Diffusion coefficient of a two-lane exclusion process

Each site of an infinite chain is a rung, with no particle (0), one in the upper (U) or lower (L) lane, or both (2). Strings of adjacent sites change at these rates:
U0 ⇌ 0U: 1 both ways
UL ⇌ 02: 1/4 both ways
20 ⇌ LU: 1/4 both ways
2L ⇌ L2: 1/16 both ways
L0 ⇌ 0L: 1 both ways
LU ⇌ 02: 1/4 both ways
20 ⇌ UL: 1/4 both ways
2U ⇌ U2: 1/16 both ways
U ⇌ L: 1 forward, 1/3 back
In equilibrium the sites are independent, and 0, U, L, 2 have probabilities 3/8, 1/8, 3/8, 1/8. Particles are conserved, so there is no gap: if nothing else is conserved, hydrodynamics predicts that a wave of small wave number k relaxes at the rate Dk². Bound the Green–Kubo coefficient D.

Bounds are rounded outwards (lower ones down, upper ones up). Percentages come from the printed bounds, and the one after “at least” is rounded down.

The density is 3/4, and the particle number's variance per site is χ = 7/16. By the Varadhan–Spohn formula, Dχ is the infimum of ΣPc(d + δG)². The sum is over the forward moves, of probability P, rate c and particle displacement d, and δG is the change in any weighted count G of local patterns. G = 0 gives Dχ ≤ (3/64) + (3/64)(1/4) + (3/64)(1/4) + (3/64)(1/16) + (9/64) + (3/64)(1/4) + (3/64)(1/4) + (1/64)(1/16) = 61/256, so D ≤ 61/112.

Upper bounds. Let N count a pattern, with * for any site. Scaling one count optimally removes b²/A, where b = ΣPc·d·δG and A = ΣPc·δG². For G = N(2L) − N(L2), the flux Pc, in units of 1/65536, splits by (d, δG), apart from (0, 0), as (0, −1): 896, (0, 1): 896, (1, −2): 192, (1, −1): 2232, (1, 0): 11881, (1, 1): 1302, (1, 2): 9. The distinct gains from a pattern of up to 2 sites that contains no 0, alone or less its mirror image:
G | b | A | D ≤
N(U2) | 27/8192 | 921/32768 | 0.5438
N(L2) | 81/8192 | 0.04593 | 0.5398
N(2U) − N(U2) | −27/4096 | 0.05490 | 0.5429
N(2L) − N(L2) | −81/4096 | 0.09354 | 0.5351
Together, N(2L) − N(L2) and N(2U) − N(U2) have A = [[3065,−1046], [−1046,1799]]/32768 and b = (−81/4096, −27/4096). The weights −A⁻¹b = (0.315, 0.303) remove b·A⁻¹b, and give D ≤ 0.5259.

Lower bounds. Take other reversible rates a, of either sign, on the same moves, such that forward minus backward rates in a window equal h(window less its last site) − h(window less its first). Then ΣPa·δG = 0 for every G, and Cauchy–Schwarz gives Dχ ≥ (ΣPad)²/Σ(Pa²/c).
With each rule padded to 2 sites (an odd extra site goes on the right), take a = 2 for U0→0U, 1 for UL→02, 1 for 20→LU, 2 for L0→0L, 1 for LU→02, 1 for 20→UL, and otherwise 0. Then h = 2[U] + 2[L] + 2[2], where brackets test a pattern. So Dχ ≥ (9/16)²/(3/2), and D ≥ 27/56.

Optimizing over all patterns, or all such rates, within a window:
sites | independent choices of a | D ≥ | D ≤ | seconds
2 | 4 | 0.4826 | 0.5259 | 0.01
3 | 10 | 0.4826 | 0.5218 | 0.07
4 | 51 | 0.5146 | 0.5209 | 1
5 | 192 | 0.5163 | – | 3

So 0.5163 ≤ D ≤ 0.5209, a width of 0.88% of the upper bound. The uncorrelated estimate G = 0 is too high by at least 4.5%. With the same rates at other densities (a on 4 sites, G on 3):
density | bound from G = 0 | D ≥ | D ≤
19/140 | 0.9219 | 0.9194 | 0.9203
7/20 | 0.7923 | 0.7797 | 0.7836
5/4 | 0.2768 | 0.2549 | 0.2578
33/20 | 0.1335 | 0.1277 | 0.1281